A Delsarte–Yudin test of an extended cyclic code of length 9 and dimension 3 over GF(5) as a ground state of 1/(r² + 1) on S³⁵

N = 125 classical particles lie on the unit sphere in ℝ³⁶, and r is the chord between two. The energy E sums 1/(r² + 1) over all 7750 pairs, and E₀ is its minimum. The candidate is the sequences of length 8 over GF(5) that obey the linear recurrence with characteristic polynomial z³ + 4z² + 3z + 2, each followed by its sum, with each symbol replaced by a vertex of a regular simplex in ℝ⁴ centred at 0 and the whole vector normalized.

Bounds are rounded outwards (lower ones down, upper ones up). Unlike other decimals, differences from a bound (also as percentages) use its printed value.

Words that differ in w places have the inner product 1 − (5/36)w. The code is linear, and listing it gives each word's partners as 8 at w = 4, 64 at w = 7, 48 at w = 8, 4 at w = 9.

With t = x·y = 1 − r²/2, a pair has f(t) = 1/(3 − 2t). The zonal polynomials of S³⁵ are P₁ = t, P₂ = (36t² − 1)/35, P₃ = (38t³ − 3t)/35, P₄ = (1520t⁴ − 228t² + 3)/1295, … Decimals are calculated from unrounded values, and then rounded.
t | partners n | f | P₂ | P₃ | P₄
−1/4 | 4 | 2/7 | 1/28 | 1/224 | −17/4144
−1/9 | 48 | 9/29 | −1/63 | 41/5103 | 547/1699299
1/36 | 64 | 18/53 | −1/36 | −55/23328 | 229/104976
4/9 | 8 | 9/19 | 11/63 | 292/5103 | 22663/1699299
So E/N = ½ Σ n f = 4248352/204421. The candidate's structure factors S_k = 1 + Σ n P_k are S₁ = 0, S₂ = 0, S₃ = 3325/1944, S₄ = 1.2453, so it's a 2-design. Any configuration's S_k are sums of squares, and for h = Σ c_k P_k,
2E/N = 125c₀ − h(1) + Σ n (f − h) + Σ_(k≥1) c_k S_k.
A bound needs h ≤ f and c₁, c₂, … ≥ 0.

Interpolating f at its own −1/4, −1/4, −1/9, −1/9, 1/36, 1/36, 4/9, 4/9 gives Newton coefficients 2/7, 8/49, 144/1421, 2592/41209, 93312/2184077, 0.02901992, 0.02749255, 0.02604558, and h = 0.3376013 + 0.2304882 P₁ + 0.1544488 P₂ + 0.1018249 P₃ + 0.06545163 P₄ + 0.04265781 P₅ + 0.0227385 P₆ + 0.01547421 P₇. It proves E₀/N ≥ 20.6147, and misses the candidate by (c₃S₃ + c₄S₄ + c₅S₅ + c₆S₆ + c₇S₇)/2 ≈ 0.168.

In an ideal 3-design, the 124 partners would have Σt = −1, Σt² = 89/36, Σt³ = −1. Gauss quadrature puts them at the roots of 3168t² + 1260t − 53, that is at −0.4361, 0.0384, with weights 12.13, 111.87. Let h touch f nearby. The divided differences of f at −1/2, −1/2, 0, 0 are
order 0: 1/4, 1/4, 1/3, 1/3
order 1: 1/8, 1/6, 2/9
order 2: 1/12, 1/9
order 3: 1/18
Newton's products expand as
t + 1/2 = 1/2 + P₁
(t + 1/2)² = 5/18 + P₁ + (35/36) P₂
(t + 1/2)²t = 1/36 + (25/76) P₁ + (35/36) P₂ + (35/38) P₃
So h = 437/1296 + (155/684) P₁ + (175/1296) P₂ + (35/684) P₃. The slack f − h = (1/18)(t + 1/2)²t²/(3/2 − t) is nonnegative on [−1, 1). Hence E₀/N ≥ (125c₀ − h(1))/2 = (125 × 437/1296 − 3/4)/2, and
20.6994 ≤ E₀/N ≤ 20.7824.

These bounds differ by 0.0830, which is 56% of the 0.149 saved over random positions. Of the slack, 0.3% comes from t = −1/4, 1.9% from t = −1/9, 0.3% from t = 1/36, 44.7% from t = 4/9 and 52.8% from S₃.

Lower degrees give 20.55 (degree 1, contacts at −0.008) and 20.66 (degree 2, contacts at −1, 0.012).